Delsarte–Yudin and Cohn–Woo three-point bounds for 15 particles on the sphere S⁵ with the Riesz repulsion 1/r⁴

N = 15 classical particles lie on the unit sphere in ℝ⁶, and r is the chord between two. The energy E sums 1/r⁴ over all 105 pairs, and E₀ is its minimum.

Bounds are rounded outwards (lower ones down, upper ones up) after allowing for numerical error, which can move even a round value. The percentages that pairs and triples leave or close come from the printed bounds.

With t = x·y = 1 − r²/2, a pair has f(t) = 1/(2 − 2t)². The zonal polynomials of S⁵ are P₁ = t, P₂ = (6t² − 1)/5, P₃ = (8t³ − 3t)/5, P₄ = (80t⁴ − 48t² + 3)/35, … By the addition theorem, each structure factor S_k = 1 + (2/15) Σ_pairs P_k(t) is a sum of squares. For h = Σ c_k P_k,
E = 112.5 c₀ − 7.5 h(1) + Σ_pairs (f − h) + 7.5 Σ_(k≥1) c_k S_k,
so E₀ ≥ 112.5 c₀ − 7.5 h(1) if h ≤ f and c₁, c₂, … ≥ 0.

Where should h touch f? The uniform moments are ⟨t^j⟩ = 0, 1/6, 0, 1/16, … If S₁ to S_m vanished, a particle's 14 partners would have Σ t^j = 15⟨t^j⟩ − 1 = −1, 3/2, −1, −1/16, … up to j = m. Rule m, the Gauss or Radau quadrature for these sums, puts w partners at each root t of a polynomial. As f's derivatives are nonnegative, its Hermite interpolant there is an h ≤ f. Each has c_k ≥ 0, and proves E₀ ≥ 7.5 Σ w f. The last column is the rule's own 1 + Σ w P_(m+1)(t), which no real configuration can make negative. All entries are calculated from the unrounded t and w.
m | polynomial | t (w) | f(t) | lower bound | S_(m+1)
1 | 14t + 1 | −1/14 (14) | 0.2178 | 22.86 | −1.7
2 | (t + 1)(26t − 1) | −1 (1.48), 1/26 (12.52) | 0.06250, 0.2704 | 26.08 | −0.77
3 | 16t² + 10t − 1 | −0.713 (2.78), 0.088 (11.22) | 0.08523, 0.3004 | 27.047 | 1.8
At m = 4, the rule has a root outside (−1, 1). Rule 3 has S₅ = 1.7, S₆ = 0.31, S₇ = 0.85, S₈ = 1.2, S₉ = 1.1, and nothing negative up to k = 16, so by duality those degrees add nothing.

For an explicit h of degree 3, round the nodes to −0.7, −0.7, 0.1, 0.1 (doubled where h is tangent). Calculated unrounded and shown to 5 decimals, f's divided differences are
order 0: 0.08651, 0.08651, 0.30864, 0.30864
order 1: 0.10177, 0.27767, 0.68587
order 2: 0.21988, 0.51025
order 3: 0.36297
h = 0.08651 + 0.10177(t + 0.7) + 0.21988(t + 0.7)² + 0.36297(t + 0.7)²(t − 0.1)
= 0.2477 + 0.53664t + 0.69173t² + 0.36297t³
= 0.36299 + 0.67275 P₁ + 0.57645 P₂ + 0.22686 P₃.
Here f − h = (t + 0.7)²(t − 0.1)² f⁽⁴⁾(ξ)/24 ≥ 0, h(1) = 1.839 and E₀ ≥ 27.04.

Could real particles follow rule 3? Call its shells A, B. The polynomials ℓ_a = Σ ℓ_ak P_k that are 1 on shell a and 0 on the others are 0.1096 − 1.2494 P₁, 0.8904 + 1.2494 P₁. Sums of their products would be uniform averages, so a pair in shell c, at t, would carry 15 Σ ℓ_ak ℓ_bk P_k(t)/n_k − ℓ_a(1)δ_bc − ℓ_b(1)δ_ac triangles with the other sides a and b, where n_k = 1, 6 counts harmonics. The table uses the unrounded t and ℓ.
ab on c | Gram determinant | count
AA on A | −1.248 | −0.322
AB on A | 0.066 | 2.105
BB on A | 0.466 | 9.112
AA on B | 0.066 | 0.522
AB on B | 0.466 | 2.261
BB on B | 0.978 | 7.956
The count is negative for AA on A. About one particle, each of its B partners would see others at azimuthal cosines −0.726 (×2.261), 0.081 (×7.956), so (from the unrounded values) their structure factors on S⁴ would start 0, 0, 0.24, 1.75, 1.72, 0.18.

For three distinct particles x, y, z let u = x·y, v = x·z, p = y·z − uv and q = (1 − u²)(1 − v²). The zonal polynomials of the azimuths about x become Q₀ = 1, Q₁ = p, Q₂ = (5p² − q)/4, Q₃ = (7p³ − 3pq)/4, Q₄ = (21p⁴ − 14p²q + q²)/8, Q₅ = (33p⁵ − 30p³q + 5pq²)/8, … Averaged over triples, M_k[i, j] = 13⟨u^i v^j Q_k⟩ + ⟨u^(i+j) (1 − u²)^k⟩ is positive semidefinite, by the same addition theorem, and the Gram determinant requires q ≥ p². A semidefinite program adds this up to total degree D, and interval arithmetic verifies its bound.
D | moments | nearest shells t (w) with w > 0.06, uncertified | lower bound | seconds
6 | 22 | −1 (0.4), −0.64 (2.4), 0.0004 (5), 0.15 (6.2) | 27.244 | 0.2
8 | 40 | −0.74 (2.3), −0.2 (2), 0.09 (8.7), 0.28 (1.1) | 27.5652 | 0.3
10 | 66 | …, −0.73 (1.3), −0.65 (1.2), −0.04 (5), 0.15 (5.7), 0.27 (0.7) | 27.5840 | 0.3
12 | 101 | −1 (0.1), −0.68 (2.6), −0.18 (0.3), 0.01 (6.2), 0.19 (4.7) | 27.5902 | 4.6
14 | 146 | …, −0.68 (2.6), −0.42 (0.1), −0.01 (5.9), 0.14 (1.9), 0.2 (3.4) | 27.5915 | 6.4
16 | 203 | …, −0.68 (2.5), −0.58 (0.1), −0.14 (0.1), 0.001 (6.3), 0.19 (4.8) | 27.5931 | 29

The best of 1000 numerical descents has, numerically, 2 kinds of site (10 + 5). Its pairs lie at t = −0.809 (×5), −2/3 (×15), 0 (×50), 1/6 (×30), 0.309 (×5), where f = 0.07639, 0.09000, 0.2500, 0.3600, 0.5236 (at the unrounded t). Its verified energy gives 27.5931 ≤ E₀ ≤ 27.6501. Pairs alone leave 2.2% of the upper bound. Triples close 32.7% of that at D = 6, 85.9% at D = 8, 89.0% at D = 10, 90.1% at D = 12, 90.3% at D = 14 and 90.5% at D = 16, leaving 0.21%.

At D = 8 the gain over pairs (uncertified) falls to 63% without M₀, 31% without M₁ and 75% without M₂. It stays above 95% without any one of q ≥ p², M₃ and M₄. At D = 16, S₁ to S₅ are 0, 0.0057, 0.14, 1.7, 1.5 in the relaxed optimum (where 0 means under 10⁻⁴) and 0, 0, 0.15, 1.7, 1.5 in the trial. On the trial, the certificate's slack comes from penalized triangles (53%), M₂ (37%), M₀ (8%) and smaller terms (2%). No pair's slack can exceed the gap, so interval bounds on it show that a ground state has every r in [0.5, 0.55] or [0.91, 2].